A renormalized lower bound for the cluster–Ising chain in a field

Each site n ∈ ℤ has a spin ½, with Pauli matrices Xₙ, Yₙ, Zₙ, and

H = Σₙ [−XₙZₙ₊₁Xₙ₊₂ − 2 XₙXₙ₊₁ + 0.5 Zₙ].

Bound the ground-state energy per site, e, by consistent marginals that a matrix-product tensor compresses.

Bounds are rounded outwards (lower ones down, upper ones up). Gaps come from the printed numbers.

Take the matrix-product state with A(↑) = [[25, −4], [4, −12]] and A(↓) = [[22, 5], [−5, 12]]. On the entries 11, 12, 22 of a symmetric M, its transfer map M → ΣAMAᵀ is [[1109, 20, 41], [−10, −77, 108], [41, −216, 288]], with leading eigenvalue 1111.01. Contracting with the left and right fixed points [[0.952, 0.004], [0.004, 0.048]] and [[0.952, −0.004], [−0.004, 0.048]] (shown rounded) gives ⟨XₙZₙ₊₁Xₙ₊₂⟩ = 0.1546, ⟨XₙXₙ₊₁⟩ = 0.9732 and ⟨Zₙ⟩ = 0.1286, so e ≤ −2.0367. Bond dimension χ = 8 gives e ≤ −2.036855. The best product state found has −2.029529, which puts the correlation energy at about 0.007326. Gaps to −2.036855, in brackets below, are fractions of that.

Minimizing the energy over density matrices of a window whose left and right marginals agree gives e ≥ −2.049 on 3 sites (166%), −2.0424 on 4 (76%), −2.0395 on 5 (36%), −2.0381 on 6 (17%), −2.03746 on 7 (8.3%) and −2.03715 on 8 (4.0%), the last in 8 s.

Beyond six sites, keep only ω = (1⊗W⊗1)ρ(1⊗W⊗1)ᵀ, of side 4χ², where W sends the inner spins to the product of their matrices: ↑↑ → [[609, −52], [52, 128]], ↑↓ → [[570, 77], [148, −124]], ↓↑ → [[570, −148], [−77, −124]], ↓↓ → [[459, 170], [−170, 119]], and so on. If R and L multiply in one more spin's matrix on the right and on the left, the next length's ω′ ⪰ 0 has tr_right ω′ = (1⊗R)ω(1⊗R)ᵀ and tr_left ω′ = (L⊗1)ω(L⊗1)ᵀ. The state is also averaged over the rotation by π about z, which the six-site ρ must respect. The true state meets all these conditions whatever the tensor, so each entry below is a lower bound on e. A column ends when it stalls, closes the gap or grows costly.

sites | side of ρ | the tensor above | a χ = 3 tensor with energy −2.036855 | a χ = 4 tensor with energy −2.036855
8 | 256 | −2.03715 (4.0%), 0.1 s | −2.03715 (4.0%), 0.2 s | −2.03726 (5.5%, unconverged), 2 s
12 | 4096 | −2.036878 (0.31%), 0.2 s | −2.036876 (0.29%), 0.7 s | −2.03700 (2.0%, unconverged), 12 s
16 | 65536 | −2.036861 (0.082%), 0.2 s | −2.036858 (0.041%), 1 s | −2.03708 (3.1%, unconverged), 15 s
24 | 2²⁴ | −2.036860 (0.068%), 0.4 s | not run | not run
32 | 2³² | −2.036860 (0.068%), 0.6 s | not run | not run

Compression leaves a gap of 0.000003 at best in this table, 98 times smaller than the 0.000295 of eight full sites. A random χ = 2 tensor gives −2.03699 (1.8%) on 12 sites. Altogether −2.036858 ≤ e ≤ −2.036855. The lower bound comes from the table's entry for 16 sites and χ = 3, and the upper from the state with χ = 8, by separate certificates that are not printed.

uncertified mean | optimum on 16 sites, χ = 3 | a trial state of large χ
XₙZₙ₊₁Xₙ₊₂ | 0.1563 | 0.1562
XₙXₙ₊₁ | 0.9735 | 0.9735
Zₙ | 0.1328 | 0.1328